Density-matrix bounds for HCAl as the Al–C bond stretches, (6e, 7o)

The model geometry is Cs, with these bond lengths in Å: Al–C 1.86; C–H 1.11. Angle: H–C–Al 136°. From there Al–C is set to r = 1.6, 1.86, 2.2, 2.7 and 3.2 Å, the pieces moving rigidly. At each point H is the Coulomb Hamiltonian of 6 electrons in the 7 natural orbitals of a ¹A′ CASSCF/cc-pVDZ solution, with 7 inner orbitals (6 a′, 1 a″) kept full. This finite model is defined by its integrals in double precision, and its lower bounds say nothing about the continuum.

Orbitals at 1.86 Å (Cs labels; main atomic weights; outer means beyond the valence shells):
1 (a′): σ(Al–C); C 2p 53%, Al 3s 18%
2 (a′): in-plane π(Al–C); C 2p 57%, C 2s 27%
3 (a′): on Al; Al 3s 66%, Al 3p 27%
4 (a″): Al 3pπ
5 (a″): C 2pπ
6 (a′): partly outer C p
7 (a′): σ*(Al–C); Al 3p 46%, C 2p 12%, non-valence 21%

E(r) is H's lowest singlet eigenvalue, in millihartree (mEh) from −280.185 hartree. The correlation energy will mean its depth below the restricted Hartree–Fock solution of H that is reached from Φ, the closed-shell determinant of these orbitals with most weight in that state. How do the lower bounds hold up along this path, and do MP2 or coupled cluster fall below them?

Energy bounds are rounded outwards (lower ones down, upper ones up), and MP2, CCSD and CCSD(T) energies towards E. The bounds' gaps, and the percentages that follow, come from the printed numbers.

⟨H⟩ is linear in the one- and two-electron density matrices (the moments), so its minimum under conditions that every state obeys is a lower bound, here certified in interval arithmetic. The minimizing moments are called the optimum. With annihilators a, occupations n = a†a and their total N, ⟨B†B⟩ ≥ 0 for any linear combination B of monomials aa (D), a†a† (Q) or a†a (G). For aaa (T1) or a†aa (T2), the three-electron terms cancel in ⟨B†B + BB†⟩ ≥ 0. The moments are spin-invariant, and obey the sum rules ⟨X(N − 6)⟩ = ⟨XS_z⟩ = 0 for X = 1 or a†a.

Full CI gives the trial state Ψ (¹A′), which is numerically exact, so the gaps below are the lower bounds' own slack.
r | natural occupations | weight of Φ | correlation energy | E ≤
1.6 Å | 1.97 1.92 1.65 0.34 0.08 0.02 0.02 | 0.78 | 110 | −51.204
1.86 Å | 1.97 1.93 1.89 0.11 0.05 0.03 0.02 | 0.90 | 70.4 | −70.120
2.2 Å | 1.97 1.92 1.91 0.09 0.05 0.04 0.02 | 0.90 | 74.0 | −73.845
2.7 Å | 1.95 1.92 1.90 0.09 0.07 0.06 0.02 | 0.88 | 82.5 | −38.812
3.2 Å | 1.94 1.92 1.71 0.29 0.06 0.06 0.01 | 0.80 | 102 | −10.934

Lower bounds, with each gap as a share of the correlation energy:
r | DQ | DQG | DQG+T1 | DQG+T1+T2
1.6 Å | −547 (451%) | −70.49 (18%) | −61.74 (9.6%) | −52.251 (0.95%)
1.86 Å | −603 (757%) | −79.47 (13%) | −74.73 (6.5%) | −70.410 (0.41%)
2.2 Å | −722 (876%) | −82.87 (12%) | −77.79 (5.3%) | −74.128 (0.38%)
2.7 Å | −921 (1069%) | −48.85 (12%) | −42.64 (4.6%) | −39.120 (0.37%)
3.2 Å | −1112 (1079%) | −22.35 (11%) | −14.53 (3.5%) | −11.136 (0.20%)
mean seconds | 0.1 | 0.2 | 0.4 | 2.7

Next is the DQG optimum, uncertified. An eigenvalue is the least value of a condition's mean square over B with coefficients of norm 1 (– if above −10⁻⁵). At 1.6 Å another singlet is so close that the optimum may resemble a mixture of states.
r | DQG gap | largest difference from Ψ's occupations | T1 eigenvalue | T2 eigenvalue | gap closed by T1
1.6 Å | 19.286 | 0.12 | −0.021 | −0.029 | 45%
1.86 Å | 9.35 | 0.044 | −0.011 | −0.017 | 51%
2.2 Å | 9.025 | 0.028 | −0.013 | −0.021 | 56%
2.7 Å | 10.038 | 0.043 | −0.019 | −0.023 | 62%
3.2 Å | 11.416 | 0.040 | −0.026 | −0.032 | 69%

At 1.6 Å, where the DQG gap is largest in mEh, Ψ has the leading weights |2220000⟩ 0.780, |2202000⟩ 0.143, |2111100⟩ 0.022 (digits are occupations of that point's natural orbitals, in order). The DQG optimum violates T1, for example on orbitals 2 [π(Al–C)] and 5 [π*(Al–C)]. For B = a₅↑a₂↓a₂↑ (braces are anticommutators), {B†, B} = n₂↑n₂↓n₅↑ + (1−n₂↑)(1−n₂↓)(1−n₅↑) = 1 − n₂↑ − n₂↓ − n₅↑ + n₂↑n₂↓ + n₂↑n₅↑ + n₂↓n₅↑ has the mean 0.004 in Ψ, but −0.007 in that optimum. Alone, this inequality gives E ≥ −70.46, closing 0.2% of the gap.

That optimum also violates T2, for example on orbitals 2 [π(Al–C)], 4 [mixed] and 5 [π*(Al–C)]. For B = a†₄↓a₅↑a₂↑, {B†, B} = n₂↑(1−n₄↓)n₅↑ + (1−n₂↑)n₄↓(1−n₅↑) = n₄↓ − n₂↑n₄↓ + n₂↑n₅↑ − n₄↓n₅↑ has the mean 0.004 in Ψ, but −0.006 in that optimum. Alone, this inequality gains next to nothing.

At 1.86 Å, Ψ has the leading weights |2220000⟩ 0.900, |2202000⟩ 0.044, |2020200⟩ 0.011. The DQG optimum violates T2, for example on orbitals 4 [Al 3pπ] and 5 [C 2pπ]. Take B₁ = a†₄↓a₅↑a₄↑ and B₂ = a†₅↓a₅↑a₄↑.
rounded mean of | Ψ | DQG
{B₁†, B₁} = n₄↑(1−n₄↓)n₅↑ + (1−n₄↑)n₄↓(1−n₅↑) = n₄↓ − n₄↑n₄↓ + n₄↑n₅↑ − n₄↓n₅↑ | 0.0005 | 0.0079
{B₂†, B₂} = n₄↑n₅↑(1−n₅↓) + (1−n₄↑)(1−n₅↑)n₅↓ | 0.0005 | −0.0009
{B₁†, B₂} = −[n₄↑n₅↑ − (1−n₄↑)(1−n₅↑)]a†₅↓a₄↓ = (1 − n₄↑ − n₅↑)a†₅↓a₄↓ | 0.0000 | −0.0053
The last column's −0.0009 for B₂ is already impossible, and the cross term makes it worse. For B = B₁ + 2B₂, ⟨B†B + BB†⟩ = 0.0079 − 4×0.0009 − 4×0.0053 = −0.0169, against 0.0025 in Ψ. Alone, this 2×2 block gives E ≥ −79.34, closing 1.4% of the gap.

That optimum also violates T1, for example on orbitals 1 [σ(Al–C)], 3 [on Al], 6 [partly outer C p] and 7 [σ*(Al–C)]. Take B₁ = a₆↑a₃↑a₁↑ and B₂ = a₇↑a₃↑a₁↑.
rounded mean of | Ψ | DQG
{B₁†, B₁} = n₁↑n₃↑n₆↑ + (1−n₁↑)(1−n₃↑)(1−n₆↑) = 1 − n₁↑ − n₃↑ − n₆↑ + n₁↑n₃↑ + n₁↑n₆↑ + n₃↑n₆↑ | 0.0095 | 0.0075
{B₂†, B₂} = n₁↑n₃↑n₇↑ + (1−n₁↑)(1−n₃↑)(1−n₇↑) | 0.0025 | 0.0030
{B₁†, B₂} = [n₁↑n₃↑ − (1−n₁↑)(1−n₃↑)]a†₆↑a₇↑ = −(1 − n₁↑ − n₃↑)a†₆↑a₇↑ | −0.0038 | −0.0064
In the last column the cross term's size exceeds the Cauchy–Schwarz limit √(0.0075×0.0030) = 0.0047. For B = B₁ + B₂, ⟨B†B + BB†⟩ = 0.0075 + 0.0030 − 2×0.0064 = −0.0023, against 0.0044 in Ψ. Alone, this 2×2 block gains next to nothing.

At 3.2 Å, Ψ has the leading weights |2220000⟩ 0.799, |2202000⟩ 0.129, |1120110⟩ 0.013. The DQG optimum violates T2, for example on orbitals 2, 4 [σ*(Al–C)], 5 [π(Al–C)] and 6 [π*(Al–C)]. Take B₁ = a†₄↓a₅↑a₂↓ and B₂ = a†₄↓a₆↑a₂↓.
rounded mean of | Ψ | DQG
{B₁†, B₁} = n₂↓(1−n₄↓)n₅↑ + (1−n₂↓)n₄↓(1−n₅↑) = n₄↓ − n₂↓n₄↓ + n₂↓n₅↑ − n₄↓n₅↑ | 0.019 | 0.025
{B₂†, B₂} = n₂↓(1−n₄↓)n₆↑ + (1−n₂↓)n₄↓(1−n₆↑) | 0.016 | 0.004
{B₁†, B₂} = [n₂↓(1−n₄↓) − (1−n₂↓)n₄↓]a†₅↑a₆↑ = (n₂↓ − n₄↓)a†₅↑a₆↑ | 0.009 | 0.022
In the last column the cross term's size exceeds the Cauchy–Schwarz limit √(0.025×0.004) = 0.010. For B = B₁ − B₂, ⟨B†B + BB†⟩ = 0.025 + 0.004 − 2×0.022 = −0.015, against 0.017 in Ψ. Alone, this 2×2 block, the better of two tried, gives E ≥ −22.18, closing 1.5% of the gap.

MP2, CCSD (iterated from the CISD amplitudes) and CCSD(T) are floating-point values for the same H, on the restricted Hartree–Fock solution that Φ relaxes to.
r | HOMO–LUMO gap (hartree) | MP2 | CCSD | CCSD(T)
1.6 Å | 0.31 | −9.5 | −43.7 | −50.96
1.86 Å | 0.35 | −44.0 | −69.46 | −69.86
2.2 Å | 0.38 | −47.1 | −73.15 | −73.54
2.7 Å | 0.34 | −8.7 | −37.91 | −38.41
3.2 Å | 0.29 | 30.5 | −9.88 | −10.60
All the values shown lie above the upper bounds, and so above E.

One point's lower bound and another's upper bound enclose E(3.2 Å) − E(2.2 Å), which the trial energies put at 62.911.
conditions | at least | at most | width over that
DQG | −22.35 − (−73.845) = 51.495 | −10.934 − (−82.87) = 71.936 | 32%
DQG+T1 | −14.53 − (−73.845) = 59.315 | −10.934 − (−77.79) = 66.856 | 12%
DQG+T1+T2 | −11.136 − (−73.845) = 62.709 | −10.934 − (−74.128) = 63.194 | 0.77%
DQG+T1+T2 proves that 2.2 Å is the lowest of these points in this orbital space, whereas DQG+T1 cannot rule out 1.86 Å. That order need not hold for the real molecule.